How many s, p and d electrons does Ag³⁷⁺ have?

Ag³⁷⁺ (neon-like silver) has 10 electrons and a fixed nucleus, with H = Σᵢ(−½∇ᵢ² − 47/rᵢ) + W (continuum, nonrelativistic, atomic units), where W sums 1/rᵢⱼ over 45 pairs. Let n count the electrons with orbital angular momentum l. Bound ⟨n⟩ in an exact ground state, of energy E.

Bounds are rounded outwards (lower ones down, upper ones up). The gap and percentages come from the printed numbers.

The Hartree–Fock determinant 1s² 2s² 2p⁶ ¹S gives E ≤ −4021.3. So for any number t, a lower bound L on H + tn gives, in the ground state, t⟨n⟩ ≥ L − E ≥ L + 4021.3. Smearing the 10 electrons to Gaussians of width s lowers their repulsion, and their difference from a screening charge (charges q shaped like exp(−r²/a²)) has a positive Coulomb energy. Dropping that square gives Onsager's inequality W ≥ Σᵢu(rᵢ) − D, with u(r) = maxₛ[Σq erf(r/√(a² + s²))/r − 1/(√(2π)s)] and D = ΣΣqq′/√(π(a² + a′²)). That leaves independent electrons, whose lowest levels we add up. At t = 0, (q, a) = (1.56, 0.031), (4.27, 0.084), (4.15, 0.15) gives D ≤ 411.67 (the unrounded sum of self-energies near 31.3, 86.6, 45.8 and cross terms near 83.9, 47.7, 116). At a few radii, with one term for each Gaussian and the smeared electron's self-energy last, adding the terms as rounded:

r | best s | u(r) | screened charge 47 − ru
0.02 | 0.023 | 42 + 54 + 31 − 17 = 110 | 44.8
0.05 | 0.032 | 27.7 + 48.6 + 29.5 − 12.5 = 93.3 | 42.3
0.1 | 0.051 | 15.3 + 36.3 + 26.1 − 7.8 = 69.9 | 40.0
0.2 | 0.095 | 7.8 + 20.8 + 18.4 − 4.2 = 42.8 | 38.4

Lower bounds on the filled levels of −½∇² − 47/r + u are 1s² −1001.64, 2s² −214.03, 2p⁶ −207.15, so E ≥ −3674.24 − 411.67 ≥ −4086.0. That gap, 64.7 or 1.6% of the upper bound's size, gets divided by t, so t can't be small, while a large t distorts the atom.

The term tn shifts every level of one l by t, so t > 0 bounds the count from below and t < 0 from above. Each time the screening is refitted and the levels are refilled. An l that the determinant leaves empty is only lowered. The table has the best t of a round series, and, if that gives information, a smaller and a larger one.

l | t | L | count
s | 50 | −3886.0 | ≥ 2.70
s | 100 | −3686.0 | ≥ 3.35
s | 200 | −3427.5 | ≥ 2.96
s | −50 | −4286.0 | ≤ 5.30
s | −100 | −4486.0 | ≤ 4.65
s | −200 | −5109.8 | ≤ 5.45
p | 50 | −3786.0 | ≥ 4.70
p | 100 | −3486.0 | ≥ 5.35
p | 200 | −3311.3 | ≥ 3.55
p | −50 | −4386.0 | ≤ 7.30
p | −100 | −4686.0 | ≤ 6.65
p | −200 | −5427.5 | ≤ 7.04
d | −50 | −4085.9 | ≤ 1.30
d | −100 | −4085.9 | ≤ 0.65
d | −200 | −4619.1 | ≤ 2.99

With the s levels raised by 100, (q, a) = (1.56, 0.031), (4.27, 0.084), (4.15, 0.15) gives D ≤ 411.67 and, per electron, the lower bounds 1s² −901.64, 2p⁶ −207.15, 2s² −114.03, so H + tn ≥ −3274.24 − 411.67 ≥ −3686.0. The filling is that of t = 0. Hence the s count is ≥ (−3686.0 + 4021.3)/100 ≥ 3.35.

With the p levels raised by 100, (q, a) = (1.56, 0.031), (4.27, 0.084), (4.15, 0.15) gives D ≤ 411.67 and, per electron, the lower bounds 1s² −1001.64, 2s² −214.03, 2p⁶ −107.15, so H + tn ≥ −3074.24 − 411.67 ≥ −3486.0. The filling is that of t = 0. Hence the p count is ≥ (−3486.0 + 4021.3)/100 ≥ 5.35.

With the p levels lowered by 100, (q, a) = (1.56, 0.031), (4.27, 0.084), (4.15, 0.15) gives D ≤ 411.67 and, per electron, the lower bounds 1s² −1001.64, 2p⁶ −307.15, 2s² −214.03, so H + tn ≥ −4274.24 − 411.67 ≥ −4686.0. The filling is that of t = 0. Hence the p count is ≤ (−4686.0 + 4021.3)/(−100) ≤ 6.65.

Taking the best rows, and that each count lies between 0 and 10:

l | determinant | certified
s | 2 + 2 | 3.35 to 4.65
p | 6 | 5.35 to 6.65
d | 0 | 0.00 to 0.65

The lower bounds account for 8.70 of the 10 electrons, or 87%. The table shows a positive mean count for s and p, and leaves that open for d.